Which orbitals need the T2′ condition

Example 1: nitrous acid with its O1–H bond stretched to 1.95 Å, in 3-21G

Nitrous acid (HNO₂, SMILES ON=O, with its heavy atoms numbered from the left), with its O1–H bond stretched from 0.99 to 1.95 Å. Its nuclei are fixed at these points, in Å:
O1 −0.022 −1.064 0
N 0.543 0.14 0
O3 −0.207 1.069 0
H −1.971 −1.025 0
We keep 18 electrons in 26 localized RHF/3-21G orbitals, and freeze 6 core electrons. Filled in Hartree–Fock: 1 = s(O1), 2 = pz(O1), 3 = σ(O1–N), 4 = σ(O1–H), 5 = sp(N), 6 = σ(N–O3), 7 = πz(N–O3), 8 = s(O3), 9 = p(O3). Empty: 10 = σ*(O1–N), 11 = σ*(O1–H), 12 = σ*(N–O3), 13 = πz*(N–O3). Outer (empty, and beyond the valence shells): 14–17 = s, px, py, pz on O1; 18–21 = s, px, py, pz on N; 22–25 = s, px, py, pz on O3; 26 = s on H.

H is the Hamiltonian in these orbitals, defined by its integrals rounded to doubles, and E₀ is its lowest singlet energy, in this finite basis and not the continuum. Energies are in millihartree, measured from the Hartree–Fock energy, rounded to −203.27105 hartree. Hartree–Fock means the solution that our iterations reach, which need not be the lowest. Bounds are proved, rounding errors included, and other numbers are only computed. The bounds are rounded outwards, and the windows between them come from the printed numbers, as do percentages. A solve can stop short of its optimum, usually by under 0.1 millihartree, so two solves of the same program can differ slightly.

A lower bound L comes from a semidefinite program that writes H − L as a sum of squares, plus terms that vanish at this electron number and spin. The P, Q and G conditions supply the squares O†O in which O is a sum of terms a_p a_q (P), of terms a†_p a†_q (Q), or of terms a†_p a_q and a constant (G). The T2′ condition supplies (C + u)†(C + u) + (C + v)(C + v)†, whose three-body parts cancel. Here C is a sum of cubic terms a†_p a_q a_r, and u and v are sums of single annihilators. We use the doublet part of T2′, in which C has spin ½ and is a sum of terms E_pq a_r, where E_pq = a†_p↑ a_q↑ + a†_p↓ a_q↓. The dual program minimizes the energy over one- and two-electron density matrices that give the vanishing terms a zero mean and no allowed square a negative one. No real state need have these relaxed density matrices. A square's mean is a quadratic form in its coefficients, so each condition says that this form's matrix has no negative eigenvalue. To write it, we normal-order the terms with respect to Hartree–Fock, and count distinct products of spin-orbital operators as orthonormal.

An upper bound comes from a trial state, for which we try two or more choices of orbitals and starting point, suggested by a rough solve with T2′, and keep the most promising. Apart from the bound, we compute the state's second-order perturbation correction, from a random sample of its terms if there are too many to sum.

A selected-CI trial state of about 500,000 determinants in localized orbitals gives E₀ ≤ −461.6, and second-order perturbation theory would lower its energy by 13.7. P, Q and G give E₀ ≥ −589.0, so the window between the bounds is 127.4 wide.

The whole T2′ matrix has rows for 26³ = 17576 index triples pqr. It gives E₀ ≥ −482.6, a window of 21.0. To see which orbitals it needs, we now allow only the triples with at least two indices in a set A, and let u and v range over all orbitals. Each round tries adding each group of orbitals to A, and also loosening the rule so that a triple needs one index fewer in A, and keeps the change that gains most per new triple. We stop once we have 94% of the whole matrix's gain or 70% of its triples, or when only one group is left. A group's change in occupation is the sum of |occupation − Hartree–Fock occupation| over its orbitals.
group | orbitals | change in occupation in the trial state | in the relaxed density matrices of P, Q and G
filled(O1) | 1, 2 | 0.099 | 0.193
σ(O1–N) | 3, 10 | 0.143 | 0.184
σ(O1–H) | 4, 11 | 0.579 | 0.707
sp(N) | 5 | 0.096 | 0.163
σ(N–O3) | 6, 12 | 0.065 | 0.091
πz(N–O3) | 7, 13 | 0.221 | 0.344
filled(O3) | 8, 9 | 0.086 | 0.200
outer(O1) | 14–17 | 0.025 | 0.038
outer(N) | 18–21 | 0.017 | 0.033
outer(O3) | 22–25 | 0.024 | 0.036
outer(H) | 26 | 0.002 | 0.003

Before trying a change, we find the lowest and the fifth-lowest eigenvalue of the enlarged T2′ matrix at the present relaxed density matrices, in thousandths. A negative eigenvalue is a violation, and any above −0.05 is shown as 0. We also find the excess pair energy: how much lower the relaxed density matrices put the mean of H's double excitations ij → ab, from occupied to empty orbitals, than the trial state does. It counts the excitations whose four indices would contain an allowed triple for the first time. We leave it out where it is negligible for every change, and altogether if the relaxed one-electron density matrix, with either none or all of the triples, is far from the trial state's.

We start with σ(O1–H), where the trial state changes the occupations most. That allows 2³ + 3·2²·24 = 296 triples and gives E₀ ≥ −588.8, a window of 127.2.

Round 1, with A = {4, 11}.
change | new triples | lowest eigenvalue | fifth | excess pair energy
filled(O1) | 824 | −9.1 | −3.1 | 18.8
σ(O1–N) | 824 | −11.1 | −6.4 | 23.0
sp(N) | 352 | −5.0 | −1.0 | 11.7
σ(N–O3) | 824 | −6.7 | −3.9 | 19.8
πz(N–O3) | 824 | −15.3 | −8.1 | 18.6
filled(O3) | 824 | −5.4 | −2.0 | 14.6
outer(O1) | 2080 | −4.2 | −1.5 | 14.1
outer(N) | 2080 | −2.7 | −0.7 | 11.5
outer(O3) | 2080 | −2.5 | −0.9 | 14.3
outer(H) | 352 | −0.4 | 0 | 0.4
looser rule | 3456 | −21.2 | −13.5 | 17.6
Gains (here and below, from the unrounded bounds), largest first: looser rule 8.8, filled(O1) 2.5, outer(O1) 2.5, σ(O1–N) 1.8, πz(N–O3) 1.4, σ(N–O3) 1.1, outer(O3) 0.71, filled(O3) 0.57, outer(N) 0.40, sp(N) 0.34, outer(H) 0.03.
We add filled(O1), which allows 4³ + 3·4²·22 = 1120 triples and gives E₀ ≥ −586.3, a window of 124.7.

Round 2, with A = {1, 2, 4, 11}.
change | new triples | lowest eigenvalue | fifth | excess pair energy
σ(O1–N) | 1256 | −14.4 | −8.1 | 24.3
sp(N) | 580 | −7.5 | −3.2 | 11.9
σ(N–O3) | 1256 | −9.3 | −6.3 | 20.0
πz(N–O3) | 1256 | −18.3 | −11.4 | 20.0
filled(O3) | 1256 | −7.1 | −3.8 | 15.5
outer(O1) | 2848 | −5.2 | −2.6 | 7.4
outer(N) | 2848 | −4.6 | −2.2 | 12.0
outer(O3) | 2848 | −3.7 | −1.9 | 15.1
outer(H) | 580 | −0.6 | −0.2 | 0.3
looser rule | 5808 | −21.3 | −16.1 | 23.3
Gains, largest first: looser rule 26.6, σ(O1–N) 13.3, outer(O1) 7.9, πz(N–O3) 7.7, σ(N–O3) 4.2, sp(N) 2.9, outer(N) 2.8, filled(O3) 2.6, outer(O3) 1.9, outer(H) 0.29.
We add σ(O1–N), which allows 6³ + 3·6²·20 = 2376 triples and gives E₀ ≥ −573.0, a window of 111.4.

Round 3, with A = {1–4, 10, 11}.
change | new triples | lowest eigenvalue | fifth | excess pair energy
sp(N) | 760 | −10.5 | −6.0 | 13.0
σ(N–O3) | 1592 | −12.1 | −8.4 | 20.4
πz(N–O3) | 1592 | −18.4 | −13.9 | 16.0
filled(O3) | 1592 | −11.4 | −6.5 | 18.1
outer(O1) | 3424 | −4.6 | −3.4 | 3.5
outer(N) | 3424 | −6.0 | −3.5 | 12.4
outer(O3) | 3424 | −5.4 | −2.9 | 15.4
outer(H) | 760 | −0.5 | −0.3 | 0.2
looser rule | 7200 | −22.6 | −15.2 | 20.7
Gains, largest first: looser rule 37.1, πz(N–O3) 16.0, σ(N–O3) 11.5, outer(O1) 11.2, filled(O3) 8.9, outer(N) 8.6, sp(N) 8.3, outer(O3) 4.4, outer(H) 0.44.
We add sp(N), which allows 7³ + 3·7²·19 = 3136 triples and gives E₀ ≥ −564.6, a window of 103.0.

Round 4, with A = {1–5, 10, 11}.
change | new triples | lowest eigenvalue | fifth | excess pair energy
σ(N–O3) | 1724 | −10.7 | −7.6 | 19.2
πz(N–O3) | 1724 | −25.1 | −13.2 | 14.6
filled(O3) | 1724 | −14.7 | −6.8 | 18.6
outer(O1) | 3640 | −4.4 | −3.3 | 2.9
outer(N) | 3640 | −4.9 | −3.4 | 8.9
outer(O3) | 3640 | −5.7 | −3.0 | 15.0
outer(H) | 832 | −0.6 | −0.3 | 0.2
looser rule | 7581 | −20.0 | −15.4 | 18.4
Gains, largest first: looser rule 41.3, πz(N–O3) 19.9, σ(N–O3) 14.3, outer(O1) 12.0, filled(O3) 11.9, outer(N) 10.3, outer(O3) 5.7, outer(H) 0.50.
We add πz(N–O3), which allows 9³ + 3·9²·17 = 4860 triples and gives E₀ ≥ −544.7, a window of 83.1.

Round 5, with A = {1–5, 7, 10, 11, 13}.
change | new triples | lowest eigenvalue | fifth | excess pair energy
σ(N–O3) | 1916 | −9.2 | −5.7 | 18.6
filled(O3) | 1916 | −9.4 | −4.6 | 18.4
outer(O1) | 3928 | −3.6 | −2.4 | 2.3
outer(N) | 3928 | −4.9 | −2.8 | 7.5
outer(O3) | 3928 | −5.9 | −3.4 | 14.4
outer(H) | 940 | −0.3 | −0.2 | 0.1
looser rule | 7803 | −11.1 | −8.9 | 17.3
Gains, largest first: looser rule 38.5, σ(N–O3) 20.5, filled(O3) 16.1, outer(N) 11.9, outer(O1) 11.2, outer(O3) 10.8, outer(H) 0.48.
We add σ(N–O3), which allows 11³ + 3·11²·15 = 6776 triples and gives E₀ ≥ −524.2, a window of 62.6.

Round 6, with A = {1–7, 10–13}.
change | new triples | lowest eigenvalue | fifth | excess pair energy
filled(O3) | 2012 | −6.8 | −3.7 | 16.1
outer(O1) | 4024 | −3.3 | −1.8 | 1.6
outer(N) | 4024 | −4.3 | −2.2 | 3.3
outer(O3) | 4024 | −5.8 | −3.1 | 12.0
outer(H) | 1000 | −0.3 | −0.2 | 0.1
looser rule | 7425 | −7.2 | −5.2 | 10.3
Gains, largest first: looser rule 31.7, filled(O3) 24.1, outer(O3) 15.6, outer(N) 11.6, outer(O1) 10.7, outer(H) 0.51.
We add filled(O3), which allows 13³ + 3·13²·13 = 8788 triples and gives E₀ ≥ −500.1, a window of 38.5.

Round 7, with A = {1–13}.
change | new triples | lowest eigenvalue | fifth
outer(O1) | 3928 | −2.9 | −1.4
outer(N) | 3928 | −3.1 | −1.2
outer(O3) | 3928 | −2.6 | −1.2
outer(H) | 1012 | −0.2 | −0.1
looser rule | 6591 | −3.6 | −2.6
Gains, largest first: looser rule 17.1, outer(N) 8.2, outer(O1) 8.1, outer(O3) 8.0, outer(H) 0.34.
We loosen the rule to at least one index in A, which allows 26³ − 13³ = 15379 triples and gives E₀ ≥ −483.0, a window of 21.4.

So 88% of the triples gain 106.0 of the possible 106.4, or 100%.

Example 2: nitric acid with its N–O1–H angle at 120°, in the valence orbitals of 6-31G

The definitions and methods carry over from above, with every symbol now referring to this example.

Nitric acid (HNO₃, SMILES O[N+](=O)[O-], with its heavy atoms numbered from the left), with its N–O1–H angle set to 120°. Its nuclei are fixed at these points, in Å:
O1 0.22 −1.213 0
N 0.001 0.161 0
O3 −1.136 0.493 0
O4 0.982 0.807 0
H −0.536 −1.825 0
We keep 24 electrons in 17 localized RHF/6-31G valence orbitals, freeze 8 core electrons and leave out everything beyond the span of the intrinsic atomic orbitals (built on a minimal ANO-RCC basis). Filled in Hartree–Fock: 1 = sp(O1), 2 = pz(O1), 3 = σ(O1–N), 4 = σ(O1–H), 5 = σ(N–O3), 6 = πz(N–O3), 7 = σ(N–O4), 8 = πz(N–O4), 9 = s(O3), 10 = p(O3), 11 = s(O4), 12 = p(O4). Empty: 13 = σ*(O1–N), 14 = σ*(O1–H), 15 = σ*(N–O3), 16 = πz*(O3–N–O4), 17 = σ*(N–O4).

Energies are in millihartree, measured from the Hartree–Fock energy, rounded to −279.27003 hartree.

A selected-CI trial state of about 1.8 million determinants in localized orbitals gives E₀ ≤ −237.5, and second-order perturbation theory would lower its energy by 0.01. P, Q and G give E₀ ≥ −283.7, so the window between the bounds is 46.2 wide.

The whole T2′ matrix has rows for 17³ = 4913 index triples pqr. It gives E₀ ≥ −240.2, a window of 2.7. To see which orbitals it needs, we now allow only the triples with at least two indices in a set A, and let u and v range over all orbitals. Each round tries adding each group of orbitals to A, and keeps the change that gains most.
group | orbitals | change in occupation in the trial state | in the relaxed density matrices of P, Q and G
sp(O1) | 1 | 0.006 | 0.011
pz(O1) | 2 | 0.011 | 0.018
σ(O1–N) | 3, 13 | 0.098 | 0.110
σ(O1–H) | 4, 14 | 0.044 | 0.060
σ(N–O3) | 5, 15 | 0.057 | 0.070
πz(N–O3) | 6 | 0.055 | 0.068
σ(N–O4) | 7, 17 | 0.055 | 0.068
πz(N–O4) | 8 | 0.057 | 0.069
s(O3) | 9 | 0.006 | 0.008
p(O3) | 10 | 0.015 | 0.024
s(O4) | 11 | 0.006 | 0.008
p(O4) | 12 | 0.018 | 0.029
πz(O3–N–O4) | 16 | 0.123 | 0.174

We start with πz(O3–N–O4), where the trial state changes the occupations most. That allows 1³ + 3·1²·16 = 49 triples and gives E₀ ≥ −283.7, a window of 46.2.

Round 1, with A = {16}.
change | new triples | lowest eigenvalue | fifth | excess pair energy
sp(O1) | 139 | 0 | 0 | 1.0
pz(O1) | 139 | −0.9 | 0 | 3.4
σ(O1–N) | 356 | −3.2 | −2.4 | 13.3
σ(O1–H) | 356 | −4.4 | −2.5 | 5.1
σ(N–O3) | 356 | −2.9 | −1.7 | 12.6
πz(N–O3) | 139 | −2.6 | −0.1 | 5.1
σ(N–O4) | 356 | −3.0 | −1.8 | 12.7
πz(N–O4) | 139 | −2.5 | −0.1 | 5.1
s(O3) | 139 | 0 | 0 | 0.9
p(O3) | 139 | 0 | 0 | 2.2
s(O4) | 139 | 0 | 0 | 0.9
p(O4) | 139 | 0 | 0 | 2.8
Gains (here and below, from the unrounded bounds), largest first: σ(O1–H) 0.87, σ(N–O4) 0.83, σ(N–O3) 0.80, σ(O1–N) 0.59, πz(N–O4) 0.14, πz(N–O3) 0.13, pz(O1) 0.02, sp(O1) 0.00, s(O3) 0.00, p(O3) 0.00, s(O4) 0.00, p(O4) 0.00.
We add σ(O1–H), which allows 3³ + 3·3²·14 = 405 triples and gives E₀ ≥ −282.8, a window of 45.3.

Round 2, with A = {4, 14, 16}.
change | new triples | lowest eigenvalue | fifth | excess pair energy
sp(O1) | 283 | −1.8 | −1.0 | 1.2
pz(O1) | 283 | −1.6 | −1.0 | 2.1
σ(O1–N) | 620 | −8.1 | −5.0 | 12.9
σ(N–O3) | 620 | −5.1 | −3.5 | 13.2
πz(N–O3) | 283 | −3.7 | −1.2 | 4.9
σ(N–O4) | 620 | −5.5 | −3.9 | 13.3
πz(N–O4) | 283 | −4.0 | −1.5 | 5.1
s(O3) | 283 | −1.1 | −0.3 | 1.0
p(O3) | 283 | −1.6 | −0.8 | 2.3
s(O4) | 283 | −0.9 | −0.3 | 1.0
p(O4) | 283 | −2.0 | −0.9 | 2.9
Gains, largest first: σ(O1–N) 5.2, σ(N–O4) 2.3, σ(N–O3) 2.0, sp(O1) 0.90, pz(O1) 0.58, πz(N–O4) 0.58, πz(N–O3) 0.54, p(O4) 0.32, p(O3) 0.28, s(O4) 0.11, s(O3) 0.10.
We add σ(O1–N), which allows 5³ + 3·5²·12 = 1025 triples and gives E₀ ≥ −277.7, a window of 40.2.

Round 3, with A = {3, 4, 13, 14, 16}.
change | new triples | lowest eigenvalue | fifth | excess pair energy
sp(O1) | 379 | −1.2 | −0.9 | 0.4
pz(O1) | 379 | −1.4 | −0.8 | 0.2
σ(N–O3) | 788 | −8.8 | −5.6 | 13.0
πz(N–O3) | 379 | −5.8 | −2.1 | 3.4
σ(N–O4) | 788 | −8.6 | −5.6 | 12.8
πz(N–O4) | 379 | −5.6 | −2.3 | 3.2
s(O3) | 379 | −1.3 | −0.6 | 1.2
p(O3) | 379 | −3.4 | −1.2 | 2.0
s(O4) | 379 | −1.1 | −0.6 | 1.3
p(O4) | 379 | −3.5 | −1.7 | 2.3
Gains, largest first: σ(N–O3) 8.9, σ(N–O4) 8.8, πz(N–O3) 2.4, πz(N–O4) 2.4, p(O4) 1.5, p(O3) 1.3, sp(O1) 1.1, pz(O1) 0.94, s(O3) 0.65, s(O4) 0.63.
We add σ(N–O3), which allows 7³ + 3·7²·10 = 1813 triples and gives E₀ ≥ −268.7, a window of 31.2.

Round 4, with A = {3–5, 13–16}.
change | new triples | lowest eigenvalue | fifth | excess pair energy
sp(O1) | 427 | −1.0 | −0.5 | 0.1
pz(O1) | 427 | −1.1 | −0.8 | 0.1
πz(N–O3) | 427 | −3.0 | −2.1 | 1.3
σ(N–O4) | 860 | −8.1 | −5.1 | 9.1
πz(N–O4) | 427 | −6.3 | −2.9 | 1.9
s(O3) | 427 | −0.9 | −0.7 | 0.4
p(O3) | 427 | −2.1 | −1.1 | 1.2
s(O4) | 427 | −1.3 | −0.8 | 1.2
p(O4) | 427 | −4.6 | −2.3 | 1.8
Gains, largest first: σ(N–O4) 15.3, πz(N–O4) 5.9, p(O4) 4.2, πz(N–O3) 3.1, p(O3) 2.5, s(O4) 1.7, pz(O1) 1.5, sp(O1) 1.2, s(O3) 1.1.
We add σ(N–O4), which allows 9³ + 3·9²·8 = 2673 triples and gives E₀ ≥ −253.4, a window of 15.9.

Round 5, with A = {3–5, 7, 13–17}.
change | new triples | lowest eigenvalue | fifth
sp(O1) | 427 | −0.9 | −0.4
pz(O1) | 427 | −1.1 | −0.7
πz(N–O3) | 427 | −3.4 | −1.6
πz(N–O4) | 427 | −3.4 | −1.5
s(O3) | 427 | −0.7 | −0.3
p(O3) | 427 | −1.4 | −0.8
s(O4) | 427 | −0.7 | −0.4
p(O4) | 427 | −1.6 | −0.9
Gains, largest first: πz(N–O4) 4.2, πz(N–O3) 4.2, p(O4) 2.1, p(O3) 1.9, pz(O1) 1.5, s(O4) 0.94, sp(O1) 0.92, s(O3) 0.90.
We add πz(N–O4), which allows 10³ + 3·10²·7 = 3100 triples and gives E₀ ≥ −249.2, a window of 11.7.

Round 6, with A = {3–5, 7, 8, 13–17}.
change | new triples | lowest eigenvalue | fifth
sp(O1) | 409 | −0.9 | −0.4
pz(O1) | 409 | −1.2 | −0.7
πz(N–O3) | 409 | −1.7 | −0.9
s(O3) | 409 | −0.6 | −0.3
p(O3) | 409 | −1.3 | −0.8
s(O4) | 409 | −0.6 | −0.3
p(O4) | 409 | −1.3 | −0.9
Gains, largest first: p(O4) 2.1, πz(N–O3) 2.1, p(O3) 1.7, pz(O1) 1.5, sp(O1) 0.92, s(O4) 0.83, s(O3) 0.78.
We add p(O4), which allows 11³ + 3·11²·6 = 3509 triples and gives E₀ ≥ −247.1, a window of 9.6.

So 71% of the triples gain 36.6 of the possible 43.5, or 84%.

Example 3: silanol with its Si–O–H3 angle at 85°, in 3-21G

The definitions and methods carry over from above, with every symbol now referring to this example.

Silanol (H₄OSi, SMILES O[SiH3]), with its Si–O–H3 angle set to 85°. Its nuclei are fixed at these points, in Å:
O 0.094 −1.113 0
Si 0.007 0.51 0
H3 −0.858 −1.08 0
H4 −0.703 0.982 −1.191
H5 1.414 0.874 0
H6 −0.703 0.982 1.191
We keep 14 electrons in 24 localized RHF/3-21G orbitals, and freeze 12 core electrons. Filled in Hartree–Fock: 1 = sp(O), 2 = pz(O), 3 = σ(O–Si), 4 = σ(O–H3), 5 = σ(Si–H4), 6 = σ(Si–H5), 7 = σ(Si–H6). Empty: 8 = σ*(O–Si), 9 = σ*(O–H3), 10 = σ*(Si–H4), 11 = σ*(Si–H5), 12 = σ*(Si–H6). Outer (empty, and beyond the valence shells): 13–16 = s, px, py, pz on O; 17–20 = s, px, py, pz on Si; 21 = s on H3; 22 = s on H4; 23 = s on H5; 24 = s on H6.

Energies are in millihartree, measured from the Hartree–Fock energy, rounded to −364.13428 hartree.

A selected-CI trial state of about 500,000 determinants in localized orbitals gives E₀ ≤ −198.2, and second-order perturbation theory would lower its energy by 1.5. P, Q and G give E₀ ≥ −248.5, so the window between the bounds is 50.3 wide.

The whole T2′ matrix has rows for 24³ = 13824 index triples pqr. It gives E₀ ≥ −201.1, a window of 2.9. To see which orbitals it needs, we now allow only the triples with at least two indices in a set A, and let u and v range over all orbitals. Each round tries adding each group of orbitals to A, and also loosening the rule so that a triple needs one index fewer in A, and keeps the change that gains most per new triple. Where two tries are the same up to symmetry, we may solve just one.
group | orbitals | change in occupation in the trial state | in the relaxed density matrices of P, Q and G
sp(O) | 1 | 0.016 | 0.026
pz(O) | 2 | 0.022 | 0.044
σ(O–Si) | 3, 8 | 0.045 | 0.071
σ(O–H3) | 4, 9 | 0.051 | 0.064
σ(Si–H4) | 5, 10 | 0.053 | 0.078
σ(Si–H5) | 6, 11 | 0.051 | 0.074
σ(Si–H6) | 7, 12 | 0.053 | 0.078
outer(O) | 13–16 | 0.026 | 0.032
outer(Si) | 17–20 | 0.013 | 0.025
outer(H3) | 21 | 0.002 | 0.004
outer(H4) | 22 | 0.003 | 0.003
outer(H5) | 23 | 0.002 | 0.003
outer(H6) | 24 | 0.003 | 0.003

Round 1, with A empty.
change | new triples | lowest eigenvalue | fifth | excess pair energy
sp(O) | 70 | 0 | 0 | 4.6
pz(O) | 70 | 0 | 0 | 2.7
σ(O–Si) | 272 | −1.5 | 0 | 9.8
σ(O–H3) | 272 | −2.2 | −0.5 | 6.8
σ(Si–H4) | 272 | −4.7 | −2.2 | 6.3
σ(Si–H5) | 272 | −4.3 | −1.8 | 5.9
σ(Si–H6) | 272 | −4.7 | −2.2 | 6.3
outer(O) | 1024 | −0.6 | −0.1 | 8.7
outer(Si) | 1024 | 0 | 0 | 2.2
outer(H3) | 70 | 0 | 0 | 0.6
outer(H4) | 70 | 0 | 0 | 0.3
outer(H5) | 70 | 0 | 0 | 0.3
outer(H6) | 70 | 0 | 0 | 0.3
Gains (here and below, from the unrounded bounds), largest first: σ(Si–H4) 0.39, σ(Si–H6) 0.39, σ(Si–H5) 0.37, σ(O–H3) 0.18, outer(O) 0.07, σ(O–Si) 0.02, sp(O) 0.00, pz(O) 0.00, outer(Si) 0.00, outer(H3) 0.00, outer(H4) 0.00, outer(H5) 0.00, outer(H6) 0.00.
We add σ(Si–H4), which allows 2³ + 3·2²·22 = 272 triples and gives E₀ ≥ −248.2, a window of 50.0.

Round 2, with A = {5, 10}.
change | new triples | lowest eigenvalue | fifth | excess pair energy
sp(O) | 322 | −4.0 | −1.2 | 6.2
pz(O) | 322 | −4.9 | −2.2 | 5.7
σ(O–Si) | 752 | −8.0 | −5.8 | 13.0
σ(O–H3) | 752 | −4.5 | −2.9 | 8.2
σ(Si–H5) | 752 | −10.0 | −7.5 | 9.9
σ(Si–H6) | 752 | −11.3 | −7.6 | 10.6
outer(O) | 1888 | −2.1 | −1.0 | 8.6
outer(Si) | 1888 | −3.3 | −2.1 | 3.6
outer(H3) | 322 | −0.6 | −0.3 | 0.9
outer(H4) | 322 | −0.8 | −0.3 | 0.2
outer(H5) | 322 | −0.4 | −0.2 | 0.3
outer(H6) | 322 | −0.4 | −0.2 | 0.3
looser rule | 2904 | −18.1 | −10.3 | 11.3
Gains, largest first: looser rule 7.9, σ(Si–H6) 3.5, σ(Si–H5) 3.3, σ(O–Si) 1.8, outer(Si) 1.1, σ(O–H3) 0.91, pz(O) 0.55, outer(O) 0.51, sp(O) 0.24, outer(H4) 0.15, outer(H6) 0.06, outer(H3) 0.05, outer(H5) 0.05.
We add σ(Si–H6), which allows 4³ + 3·4²·20 = 1024 triples and gives E₀ ≥ −244.6, a window of 46.4.

Round 3, with A = {5, 7, 10, 12}.
change | new triples | lowest eigenvalue | fifth | excess pair energy
sp(O) | 526 | −4.3 | −1.8 | 6.5
pz(O) | 526 | −5.1 | −3.8 | 6.6
σ(O–Si) | 1136 | −8.3 | −5.7 | 11.4
σ(O–H3) | 1136 | −5.6 | −4.0 | 8.6
σ(Si–H5) | 1136 | −11.0 | −6.7 | 8.2
outer(O) | 2560 | −2.4 | −1.9 | 8.5
outer(Si) | 2560 | −3.7 | −2.4 | 3.9
outer(H3) | 526 | −0.9 | −0.5 | 1.1
outer(H4) | 526 | −1.4 | −0.5 | 0.2
outer(H5) | 526 | −0.5 | −0.4 | 0.3
outer(H6) | 526 | −1.4 | −0.5 | 0.2
looser rule | 4800 | −15.3 | −9.9 | 11.2
Gains, largest first: looser rule 14.6, σ(Si–H5) 6.7, σ(O–Si) 5.3, outer(Si) 3.7, σ(O–H3) 2.7, pz(O) 2.1, outer(O) 1.9, sp(O) 1.3, outer(H4) 0.63, outer(H6) 0.63, outer(H3) 0.27, outer(H5) 0.26.
We add σ(Si–H5), which allows 6³ + 3·6²·18 = 2160 triples and gives E₀ ≥ −238.0, a window of 39.8.

Round 4, with A = {5–7, 10–12}.
change | new triples | lowest eigenvalue | fifth | excess pair energy
sp(O) | 682 | −4.4 | −2.3 | 6.7
pz(O) | 682 | −5.7 | −3.2 | 5.1
σ(O–Si) | 1424 | −7.5 | −5.4 | 9.5
σ(O–H3) | 1424 | −6.5 | −4.9 | 8.4
outer(O) | 3040 | −3.1 | −2.3 | 8.5
outer(Si) | 3040 | −3.1 | −2.2 | 2.9
outer(H3) | 682 | −0.8 | −0.6 | 1.1
outer(H4) | 682 | −1.5 | −0.5 | 0.2
outer(H5) | 682 | −1.4 | −0.5 | 0.1
outer(H6) | 682 | −1.5 | −0.5 | 0.2
looser rule | 5832 | −12.1 | −9.4 | 8.9
Gains, largest first: looser rule 15.4, σ(O–Si) 7.7, σ(O–H3) 4.8, outer(Si) 4.8, pz(O) 3.3, outer(O) 3.2, sp(O) 2.3, outer(H4) 0.90, outer(H6) 0.90, outer(H5) 0.81, outer(H3) 0.54.
We add σ(O–Si), which allows 8³ + 3·8²·16 = 3584 triples and gives E₀ ≥ −230.3, a window of 32.1.

Round 5, with A = {3, 5–8, 10–12}.
change | new triples | lowest eigenvalue | fifth | excess pair energy
sp(O) | 790 | −3.6 | −1.6 | 6.4
pz(O) | 790 | −4.2 | −2.0 | 4.1
σ(O–H3) | 1616 | −5.6 | −3.8 | 8.3
outer(O) | 3328 | −3.8 | −2.3 | 8.2
outer(Si) | 3328 | −2.9 | −1.9 | 2.2
outer(H3) | 790 | −0.8 | −0.6 | 1.0
outer(H4) | 790 | −1.5 | −0.4 | 0.2
outer(H5) | 790 | −1.4 | −0.3 | 0.1
outer(H6) | 790 | −1.5 | −0.4 | 0.2
looser rule | 6144 | −7.1 | −6.1 | 6.4
Gains, largest first: looser rule 16.1, σ(O–H3) 7.6, outer(O) 6.8, outer(Si) 5.3, sp(O) 4.1, pz(O) 3.7, outer(H4) 0.97, outer(H6) 0.97, outer(H3) 0.84, outer(H5) 0.84.
We add sp(O), which allows 9³ + 3·9²·15 = 4374 triples and gives E₀ ≥ −226.2, a window of 28.0.

Round 6, with A = {1, 3, 5–8, 10–12}.
change | new triples | lowest eigenvalue | fifth | excess pair energy
pz(O) | 826 | −3.6 | −1.8 | 4.5
σ(O–H3) | 1676 | −5.7 | −3.5 | 6.7
outer(O) | 3400 | −3.2 | −2.1 | 4.4
outer(Si) | 3400 | −2.4 | −1.5 | 1.2
outer(H3) | 826 | −0.8 | −0.6 | 0.9
outer(H4) | 826 | −1.4 | −0.4 | 0.1
outer(H5) | 826 | −1.3 | −0.3 | 0.1
outer(H6) | 826 | −1.4 | −0.4 | 0.1
looser rule | 6075 | −5.4 | −4.9 | 4.4
Gains, largest first: looser rule 16.6, σ(O–H3) 8.7, outer(O) 7.9, pz(O) 5.3, outer(Si) 4.7, outer(H3) 0.96, outer(H4) 0.92, outer(H6) 0.92, outer(H5) 0.78.
We add pz(O), which allows 10³ + 3·10²·14 = 5200 triples and gives E₀ ≥ −220.9, a window of 22.7.

Round 7, with A = {1–3, 5–8, 10–12}.
change | new triples | lowest eigenvalue | fifth | excess pair energy
σ(O–H3) | 1712 | −5.8 | −3.2 | 6.9
outer(O) | 3424 | −2.8 | −1.5 | 3.6
outer(Si) | 3424 | −1.9 | −1.3 | 0.7
outer(H3) | 850 | −0.8 | −0.6 | 0.8
outer(H4) | 850 | −1.2 | −0.2 | 0.0
outer(H5) | 850 | −1.2 | −0.2 | 0.0
outer(H6) | 850 | −1.2 | −0.2 | 0.0
looser rule | 5880 | −4.3 | −3.2 | 4.1
Gains, largest first: looser rule 15.5, σ(O–H3) 14.2, outer(O) 7.2, outer(Si) 3.8, outer(H3) 0.99, outer(H4) 0.76, outer(H6) 0.76, outer(H5) 0.70.
We add σ(O–H3), which allows 12³ + 3·12²·12 = 6912 triples and gives E₀ ≥ −206.7, a window of 8.5.

Round 8, with A = {1–12}.
change | new triples | lowest eigenvalue | fifth
outer(O) | 3328 | −1.4 | −0.6
outer(Si) | 3328 | −1.4 | −0.5
outer(H3) | 862 | −0.5 | −0.2
outer(H4) | 862 | −0.9 | −0.2
outer(H5) | 862 | −0.9 | −0.2
outer(H6) | 862 | −0.9 | −0.2
looser rule | 5184 | −1.8 | −1.2
Gains, largest first: looser rule 5.5, outer(O) 3.0, outer(Si) 2.5, outer(H3) 0.66, outer(H4) 0.58, outer(H6) 0.58, outer(H5) 0.51.
We loosen the rule to at least one index in A, which allows 24³ − 12³ = 12096 triples and gives E₀ ≥ −201.2, a window of 3.0.

So 88% of the triples gain 47.3 of the possible 47.4, or 100%.